Ten impenetrable particles of unequal masses

Point particles of masses 2, 6, 3, 6, 3, 2, 6, 4, 4 and 3 keep that order in a hard box of length 1. H = −Σ(1/mᵢ)∂ᵢ², and ψ vanishes at every contact, so this is a billiard in a 10-simplex. Bound its ground energy E, in units of π².

Bounds are rounded outwards (lower ones down, upper ones up). Percentages come from the printed bounds.

Equal masses m are free fermions with E = 385/m, and adding mass lowers E, so 385/6 ≤ E ≤ 385/2.

Let s₀, …, s₁₀ be the gaps. Their product φ is positive, and its local energy Hφ/φ, whose minimum is a lower bound (Barta), is 1/(s₀s₁) + 1/(3s₁s₂) + 2/(3s₂s₃) + 1/(3s₃s₄) + 2/(3s₄s₅) + 1/(s₅s₆) + 1/(3s₆s₇) + 1/(2s₇s₈) + 1/(2s₈s₉) + 2/(3s₉s₁₀). Apply AM–GM with the weights (8, 3, 6, 3, 5, 6, 3, 5, 4, 7)/50. The resulting monomial is least at s = (8, 11, 9, 9, 8, 11, 9, 8, 9, 11, 7)/100, so π²E ≥ 8×50³/(7⁷·8²⁴·9³⁶·11³³·12⁶·15⁵·16¹²·18¹⁵·20⁵·21⁷)^(1/50), or E ≥ 71.06.

Dropping the kinetic energy of every (k + 1)-th particle turns it into a wall that may stand anywhere. A block between walls costs e/length², and by Hölder the blocks together cost at least (Σ∛e)³. Unequal blocks are triangles and tetrahedra, certified by finite elements. Their e and all cube roots are rounded down.

k | frozen particles | blocks' masses and e | cost
1 | 1, 3, 5, 7, 9 | (6) 1/6; (6) 1/6; (2) 1/2; (4) 1/4; (3) 1/3 | (0.550 + 0.550 + 0.793 + 0.629 + 0.693)³ ≥ 33.23
1 | 2, 4, 6, 8, 10 | (2) 1/2; (3) 1/3; (3) 1/3; (6) 1/6; (4) 1/4 | (0.793 + 0.693 + 0.693 + 0.550 + 0.629)³ ≥ 37.86
2 | 1, 4, 7, 10 | (6, 3) 1.214; (3, 2) 2.062; (4, 4) 5/4 | (1.066 + 1.272 + 1.077)³ ≥ 39.82
2 | 2, 5, 8 | (2) 1/2; (3, 6) 1.214; (2, 6) 1.555; (4, 3) 1.450 | (0.793 + 1.066 + 1.158 + 1.131)³ ≥ 71.37
2 | 3, 6, 9 | (2, 6) 1.555; (6, 3) 1.214; (6, 4) 1.031; (3) 1/3 | (1.158 + 1.066 + 1.010 + 0.693)³ ≥ 60.55
3 | 1, 5, 9 | (6, 3, 6) 2.964; (2, 6, 4) 4.173; (3) 1/3 | (1.436 + 1.609 + 0.693)³ ≥ 52.22
3 | 2, 6, 10 | (2) 1/2; (3, 6, 3) 3.907; (6, 4, 4) 3.062 | (0.793 + 1.575 + 1.452)³ ≥ 55.74
3 | 3, 7 | (2, 6) 1.555; (6, 3, 2) 4.415; (4, 4, 3) 3.888 | (1.158 + 1.640 + 1.572)³ ≥ 83.45
3 | 4, 8 | (2, 6, 3) 4.622; (3, 2, 6) 4.358; (4, 3) 1.450 | (1.665 + 1.633 + 1.131)³ ≥ 86.87

Each particle moves in k of its k + 1 rows, so E ≥ 33.23 + 37.86 ≥ 71.09, E ≥ (39.82 + 71.37 + 60.55)/2 ≥ 85.87 and E ≥ (52.22 + 55.74 + 83.45 + 86.87)/3 ≥ 92.76. From above, try Πsᵃ, with a power a for each gap.

gap | adjacent Σ1/m | a | Σ(1/m)/(2a − 1) | mean s
s₀ | 1/2 | 3/2 | 1/4 | 4/43.5 = 0.092
s₁ | 1/2 + 1/6 = 2/3 | 3/2 | 1/3 | 4/43.5 = 0.092
s₂ | 1/6 + 1/3 = 1/2 | 3/2 | 1/4 | 4/43.5 = 0.092
s₃ | 1/3 + 1/6 = 1/2 | 3/2 | 1/4 | 4/43.5 = 0.092
s₄ | 1/6 + 1/3 = 1/2 | 3/2 | 1/4 | 4/43.5 = 0.092
s₅ | 1/3 + 1/2 = 5/6 | 7/4 | 1/3 | 4.5/43.5 = 0.103
s₆ | 1/2 + 1/6 = 2/3 | 3/2 | 1/3 | 4/43.5 = 0.092
s₇ | 1/6 + 1/4 = 5/12 | 5/4 | 5/18 | 3.5/43.5 = 0.080
s₈ | 1/4 + 1/4 = 1/2 | 3/2 | 1/4 | 4/43.5 = 0.092
s₉ | 1/4 + 1/3 = 7/12 | 3/2 | 7/24 | 4/43.5 = 0.092
s₁₀ | 1/3 | 5/4 | 2/9 | 3.5/43.5 = 0.080

With Σ(2a + 1) = 43.5 and the fourth column's sum, Dirichlet's integral gives π²E ≤ 42.5×41.5×(73/24)/4. A polynomial factor improves on it:

degree | terms | E ≤ | excess over 92.76 | time
0 | 1 | 135.9 | 47% | 9 ms
1 | 11 | 135.1 | 46% | 10 ms
2 | 66 | 124.5 | 34% | 20 ms
3 | 286 | 122.1 | 32% | 0.2 s

So 92.76 ≤ E ≤ 122.1, where the lower bound is that of k = 3. The last trial state has the mean gaps (0.088, 0.096, 0.089, 0.089, 0.090, 0.106, 0.098, 0.084, 0.090, 0.093, 0.077).